Frustrating spins 1/2 on a tetrahedron with a bridging site beside each edge

All 10 sites have spin s = 1/2. H = Σ J Sᵢ·Sⱼ over 18 bonds:
J = 1 on 1–5, 1–6, 1–7, 2–5, 2–8, 2–9, 3–6, 3–8, 3–10, 4–7, 4–9, 4–10
J = x on 1–2, 1–3, 1–4, 2–3, 2–4, 3–4
As x rises from 0, bound the first point x* at which the ground state's total spin changes.

Bounds are rounded outwards (lower ones down, upper ones up), and the intercepts and slopes of the states' lines are rounded up. Percentages come from the printed bounds.

Write H = A + xB. For x ≤ 0, Lieb–Mattis applies to the sublattices {1,2,3,4} and {5…10}, of spins 4×1/2 = 2 and 6×1/2 = 3, so S = 1. Let E be the lowest energy with S = 1, and F that of the other 5 sectors. Certified diagonalization (<0.1 s) gives, at x = 0:
S | multiplets | energy ≥ | slope ⟨B⟩ ≤
0 | 42 | −3.883 | 0.892
1 | 90 | −4.726 | 1.068
2 | 75 | −3.591 | 1.031
3 | 35 | −1.733 | 1.337
4 | 9 | 0.499 | 1.501
The one sector left out has energy ≥ 2.999.

Split B into solvable pieces, with S(…) summing spins:
  0.5 S(1,2,3,4)² ≥ 0
Subtract the squares' s(s+1) terms, 2×0.75 = 1.5. So B ≥ −1.5. By Weyl, F ≥ −3.883 − 1.5x while E's state at x = 0 gives E ≤ −4.725 + 1.068x, so x* ≥ 0.842/2.568 ≥ 0.327.

E and F are concave, so they lie above their chords and below their states' lines ⟨A⟩ + x⟨B⟩. The spin holds while one of E's lines is under F's chords, and has changed once one of F's lines is under E's chords. A coarse scan first finds the spin changed at x = 1.5, so start there.
x = 1.5: E ≥ −4.196 with line −2.888 − 0.871x, and F ≥ −4.216 (S = 0) with line −2.996 − 0.812x.
  −4.725 + 1.068x minus F's chord is −0.842 at 0 and 1.093 at 1.5, so x* ≥ 1.5×0.842/1.935 ≥ 0.65.
  −2.996 − 0.812x minus E's chord is 1.73 at 0 and −0.018 at 1.5, so x* ≤ 1.5×1.73/1.748 ≤ 1.49.
x = 1: E ≥ −3.985 with line −4.293 + 0.309x, and F ≥ −3.852 (S = 0) with line −3.224 − 0.626x.
  [0, 1] is safe: at worst, at 1, −3.984 < −3.852.
  −4.293 + 0.309x minus F's chord is −0.132 at 1 and 0.3865 at 1.5, so x* ≥ 1 + 0.5×0.132/0.5185 ≥ 1.12.
  −2.996 − 0.812x minus E's chord is 0.177 at 1 and −0.018 at 1.5, so x* ≤ 1 + 0.5×0.177/0.195 ≤ 1.46.
x = 1.3: E ≥ −4.025 with line −2.935 − 0.837x, and F ≥ −4.06 (S = 0) with line −3.083 − 0.75x.
  −4.293 + 0.309x minus F's chord is −0.132 at 1 and 0.1687 at 1.3, so x* ≥ 1 + 0.3×0.132/0.3007 ≥ 1.13.
  −3.083 − 0.75x minus E's chord is 0.152 at 1 and −0.033 at 1.3, so x* ≤ 1 + 0.3×0.152/0.185 ≤ 1.25.
x = 1.2: E ≥ −3.944 with line −4.065 + 0.103x, and F ≥ −3.986 (S = 0) with line −3.128 − 0.714x.
  −4.065 + 0.103x minus F's chord is −0.11 at 1 and 0.0446 at 1.2, so x* ≥ 1 + 0.2×0.11/0.1546 ≥ 1.142.
  −3.128 − 0.714x minus E's chord is 0.143 at 1 and −0.0408 at 1.2, so x* ≤ 1 + 0.2×0.143/0.1838 ≤ 1.156.
x = 1.15: E ≥ −3.9498 with line −4.1263 + 0.1536x, and F ≥ −3.9508 (S = 0) with line −3.1516 − 0.6948x.
  −4.1263 + 0.1536x minus F's chord is −0.1207 at 1 and 0.00114 at 1.15, so x* ≥ 1 + 0.15×0.1207/0.12184 ≥ 1.1485.
  −3.1516 − 0.6948x minus E's chord is 0.1386 at 1 and −0.00082 at 1.15, so x* ≤ 1 + 0.15×0.1386/0.13942 ≤ 1.1492.

So 1.1485 ≤ x* ≤ 1.1492. The width is 0.061% of the lower end, and Weyl's bound reached 28% of that end. To first order in x, S = 0 would cross at (−3.883 + 4.726)/(1.068 − 0.892) ≈ 4.79. Classical spins start to cant near 0.500. Further diagonalization finds a ground state with S = 0 at x = 1.16, 1.5 and 2; S = 1 at x = 3, 5 and 10.